Josephson array at offset charge 1/5 on the triangular tube: moment bootstrap

On the infinite triangular tube (three legs, joined by a triangle of rungs at every step), each site has a phase θ and an integer charge n = −i∂/∂θ. A site has 2 leg bonds and 2 rung bonds. With ν = n − 1/5 and θ_ij = θ_i − θ_j,
H = ½ Σ ν_i² − 0.05 Σ_leg cos θ_ij − 0.025 Σ_rung cos θ_ij.
Bound the ground-state energy per site, e.

Bounds and proved ranges are rounded outwards (lower ends down, upper ends up). Gaps come from the rounded bounds.

A first lower bound is an uncertainty relation. Let C + iS = 0.05 Σ_leg exp i(θ − θ_j) + 0.025 Σ_rung exp i(θ − θ_j) around a site, so that C² + S² ≤ 0.0225. For A = ν − i(0.9)S, A†A ≥ 0 reads ν² ≥ 0.9C − 0.81S². A site's energy is at least ½ν² − ½C ≥ 0.405C² − 0.05C − 0.0091125, so e ≥ −0.011. Using instead ν² ≥ 0.04 and C ≤ 0.15 gives −0.055.

Trial states give the upper bounds 0.02 from mean-field theory, which has n = 0; 0.0190631 from a product of clusters of 4 sites; 0.0196170, 0.0190454, 0.0184324 and 0.0184315 from matrix-product states of bond dimension 2, 4, 8 and 12.

The bootstrap works with the moments of a large periodic lattice's ground state, which stays a ground state when averaged over the space group, complex conjugation and the global phase. Let 1 be a neighbour of site 0 across a leg bond and 2 be a neighbour across a rung bond, with a prime for another such neighbour, and average over the choices. Products are Weyl-ordered. Then
e = ½⟨ν²⟩ − 0.05⟨cos(θ₀ − θ₁)⟩ − 0.025⟨cos(θ₀ − θ₂)⟩.
Minimizing this under constraints that the ground state obeys gives a lower bound. For any operators O, the matrix ⟨O†O′⟩ is positive (positivity), and ⟨[H, O]⟩ = 0 (stationarity). As no O can lower the energy, the matrix G(O, O′) = ½⟨O†[H, O′] + O′†[H, O]⟩ is positive too (stability). For example,
⟨[H, ν₀ exp i(θ₀ − θ₁)]⟩ = −0.025 − 0.025⟨cos(θ₁ − θ₁′)⟩ − 0.025⟨cos(θ₁ − θ₂)⟩ − ⟨ν₀ν₁ cos(θ₀ − θ₁)⟩ + ⟨ν₀² cos(θ₀ − θ₁)⟩ + 0.025⟨cos(2θ₀ − 2θ₁)⟩ + 0.025⟨cos(2θ₀ − θ₁ − θ₁′)⟩ + 0.025⟨cos(2θ₀ − θ₁ − θ₂)⟩ = 0
⟨[H, ν₀ exp i(θ₀ − θ₂)]⟩ = −0.0125 − 0.05⟨cos(θ₁ − θ₂)⟩ − 0.0125⟨cos(θ₂ − θ₂′)⟩ − ⟨ν₀ν₂ cos(θ₀ − θ₂)⟩ + ⟨ν₀² cos(θ₀ − θ₂)⟩ + 0.0125⟨cos(2θ₀ − 2θ₂)⟩ + 0.05⟨cos(2θ₀ − θ₁ − θ₂)⟩ + 0.0125⟨cos(2θ₀ − θ₂ − θ₂′)⟩ = 0
G(exp(iθ), exp(iθ)) = 1/2 + ⟨ν⟩
G(exp(−iθ), exp(−iθ)) = 1/2 − ⟨ν⟩
G(exp i(θ₀ − θ₁), exp i(θ₀ − θ₁)) = 1

The first rung is positivity for the operators 1, ν₀, and ν_j and exp ±iθ_0j for the 4 neighbours j of site 0. Later rungs add stationarity and stability, which grow with the moments in use, and these groups of operators (not counting any that the first rung has):
phases (29 operators): exp iθ within five steps
far (58 operators): ν and exp iθ_ij on bonds with an end within two steps
two-step (24 operators): exp iθ_ik for two-step paths ijk that contain site 0
doubles (44 operators): exp 2iθ_ij on bonds at site 0, and exp ±i(θ_ji + θ_jk) for paths ijk that contain site 0
kicks (52 operators): exp iθ_i times 1, ν_i, ν_j or exp iθ_ij, and adjoints, on the same bonds
currents (16 operators): ν_i exp ±iθ_ij there
integers: ⟨O†N(N − 1)O′⟩ is positive for phase factors O, as N = n₀ or n₀ + n_j is a whole number
Each dual certificate is checked in interval arithmetic. Its residual is controlled by a priori bounds from ⟨ν²⟩ ≤ 0.20, which holds because e is at most the energy of n = 0.

Each row keeps the earlier constraints. Where there was a choice, the first column shows the gap that each candidate would leave, and the best was taken. Gaps to 0.0184315 are relative to the best trial state's gain over the state n = 0, which is 0.02 − 0.0184315 = 0.0015685.
gap if added | added | moments | largest matrix | e ≥ | gap | seconds (other candidates excluded)
– | first rung | 21 | 14 | −0.0062749 | 1575% | 0.02
phases 1575%, far 1535%, two-step 1405%, doubles 1387%, kicks 1294%, currents 1295%, integers 279%, stationarity 1575%, stability 1575% | integers | 104 | 14 | 0.0140480 | 279% | 0.04
phases 235%, far 256%, two-step 79%, doubles 178%, kicks 21%, currents 21%, stationarity 258%, stability 267% | currents | 112 | 30 | 0.0181046 | 21% | 0.05
phases 21%, far 19%, two-step 8.5%, doubles 12%, kicks 19%, stationarity 20%, stability 21% | two-step | 347 | 54 | 0.0182979 | 8.5% | 0.2
phases 8.5%, far 8.2%, doubles 3.0%, kicks 8.5%, stationarity 7.4%, stability 8.5% | doubles | 559 | 98 | 0.0183849 | 3.0% | 0.7
phases 3.0%, far 2.8%, kicks 3.0%, stationarity 2.7%, stability 3.0% | stationarity | 559 | 98 | 0.0183895 | 2.7% | 0.4
phases 2.7%, far 2.6%, kicks 2.7%, stability 2.7% | far | 847 | 154 | 0.0183913 | 2.6% | 1
phases 2.6%, kicks 2.6%, stability 2.6% | phases | 859 | 154 | 0.0183913 | 2.6% | 2
kicks 2.5%, stability 2.6% | kicks | 903 | 154 | 0.0183920 | 2.5% | 2
– | stability | 1077 | 154 | 0.0183920 | 2.5% | 3
The last rung has 70 stationarity equations. Its gap is 1277% without integers, 14% without currents, 9.0% without two-step, 6.2% without doubles, 2.8% without stationarity, 2.6% without far, 2.6% without phases, 2.6% without kicks and still 2.5% without stability.

Some optimal moments of the first and last rungs follow. They are uncertified, and quantities at an optimum use their unrounded values. Extremizing a moment on the last rung, with the energy held below the best trial state's, proves a range for it. A dash marks a first-rung moment that isn't in e.
moment | first rung | last rung | proved range
⟨ν⟩ | – | −0.19995 | −0.20017 to −0.19962
⟨ν²⟩ | 0.01223 | 0.04342 | 0.04308 to 0.04388
⟨cos(θ₀ − θ₁)⟩ | 0.1737 | 0.0523 | 0.0492 to 0.0548
⟨cos(θ₀ − θ₂)⟩ | 0.1483 | 0.0281 | 0.0248 to 0.0310
⟨ν₀ν₁⟩ | – | 0.03866 | 0.03836 to 0.03880
⟨cos(2θ₀ − 2θ₁)⟩ | – | −0.0003 | −0.0012 to 0.0030
The bounds leave open whether the mean charge ⟨n⟩ = ⟨ν⟩ + 1/5 is exactly 0. In all, 0.0183920 ≤ e ≤ 0.0184315. Fitted to the last rung's moments, the operator A ≈ ν₀ + 0.2 − 0.051i Σ_leg sin θ_0j − 0.026i Σ_rung sin θ_0j + 0.0014i Σ_leg sin 2θ_0j + 0.0005i Σ_rung sin 2θ_0j has ⟨A†A⟩ = 0.000035 before rounding, against 0.043 for its first term alone, so its square is a nearly tight constraint.

With integers, currents, two-step, doubles and stationarity added, at other Josephson couplings:
factor | e ≥ | trial state's e | ⟨ν⟩
1/4 | 0.0199020 | 0.0199024 | −0.20001 to −0.19999
1/2 | 0.0196060 | 0.0196086 | −0.20002 to −0.19998
2 | 0.01289 | 0.01366 | −0.203 to −0.186
4 | −0.024 | −0.008 | −0.24 to 0.08